Bounds on the magnetization curve of the spin-1/2 Heisenberg antiferromagnet on the bilayer triangular lattice, J = (1, 1/4)

Spins 1/2 sit on the infinite bilayer triangular lattice. Its 2D cell has two sites (A1, A2), and A1(1,0) is A1 shifted by (1,0) cells. Each cell's seven bonds form two symmetry classes:
class 1, J₁ = 1: A1–A1(1,0), A1–A1(0,1), A1–A1(1,−1), A2–A2(1,0), A2–A2(0,1), A2–A2(1,−1) (in a layer, making separate nets)
class 2, J₂ = 1/4: A1–A2 (rungs, making dimers)
H = Σ J Sᵢ·Sⱼ − h Σ Sᶻᵢ counts each bond once, with ħ = 1. Bound the ground-state energy per site e at every h ≥ 0, and the field h* at which all spins become polarized.

Decimal bounds and ranges are rounded outwards (lower ends down, upper ends up). Gaps and the trial energy's size come from the rounded bounds.

Let c₁, c₂ be the mean of ⟨S·S⟩ over each class, and m that of ⟨Sᶻ⟩. Then e = 3c₁ + (1/8)c₂ − hm. A piece with total spin T has Tᶻ ≤ T, so any rising line under its levels, plotted against T, is an operator inequality in Tᶻ. Averaged over the piece's symmetry copies, it holds for these means in any state. S₁, S₂, … are a piece's spins as listed, and a sum of spins shares its letter with its quantum number.

The bond A1–A1(1,0) has levels −3/4, 1/4 at T = 0, 1, so c₁ ≥ max[−3/4, 2m − 3/4].
The bond A1–A2 likewise gives c₂ ≥ max[−3/4, 2m − 3/4].
(a) On the triangle {A1, A1(1,0), A1(0,1)}, T = S₁+S₂+S₃ gives S₁·S₂ + S₁·S₃ + S₂·S₃ = (1/2)T(T+1) − 9/8. Its lowest level for each T is −3/4, 3/4 at T = 1/2, 3/2, and Tᶻ averages to 3m. So
  3c₁ ≥ max[−3/4, (9/2)m − 3/2].

Minimizing e under these, with c₁ ≤ 1/4, c₂ ≤ 1/4 and |m| ≤ 1/2, gives a broken line:
h | optimal c₁, c₂ | optimal m | e ≥
0 to 1/4 | −1/4, −3/4 | 0 | −27/32
1/4 to 19/4 | −1/4, −5/12 | 1/6 | −77/96 − (1/6)h
above 19/4 | 1/4, 1/4 | 1/2 | 25/32 − (1/2)h
As e is concave in h, and its slope is at least −1/2, only the corners need proof, each by a positive combination of the inequalities:
  h = 0: e = (1/8)c₂ + 3c₁ ≥ −3/32 − 3/4 = −27/32
  h = 1/4: e = (1/8)(c₂ − 2m) + 3c₁ ≥ −3/32 − 3/4 = −27/32
  h = 19/4: e = (1/8)(c₂ − 2m) + (3/2)(2c₁ − 3m) ≥ −3/32 − 3/2 = −51/32

Trial states give upper bounds. In the cone state the spins have azimuth 0° at A1, 180° at A2, advancing by 120° and 240° per cell along the axes, and one polar angle θ. So e ≤ −(13/32) sin²θ + (25/32) cos²θ − (1/2)h cos θ, which is least at cos θ = (4/19)h, up to 1.
State 1 has all spins up: c₁ = 1/4, c₂ = 1/4 and m = 1/2, so e ≤ 25/32 − (1/2)h.

The pieces are added one at a time below. Gaps are relative to 0.406, the size of the trial energy at h = 0. The last column is what the inequalities allow once e is at most the trial energy, before that is rounded.
h | e ≥ from bonds | with (a) | e ≤ | gap | m over its saturated value
0 | −2.344 | −0.844 | −0.406 (cone) | 108% | ≤ 0.50
1 | −2.344 | −0.969 | −0.458 (cone) | 126% | ≤ 0.61
2 | −2.344 | −1.136 | −0.616 (cone) | 128% | ≤ 0.72
3 | −2.344 | −1.303 | −0.879 (cone) | 104% | 0.02 to 0.82
4 | −2.344 | −1.469 | −1.248 (cone) | 54% | 0.21 to 0.93

Above h = 19/4 the lower bound equals the polarized state's energy, so h* ≤ 19/4 = 4.75. The cone is lower than that state up to h = 19/4. So h* = 19/4 exactly.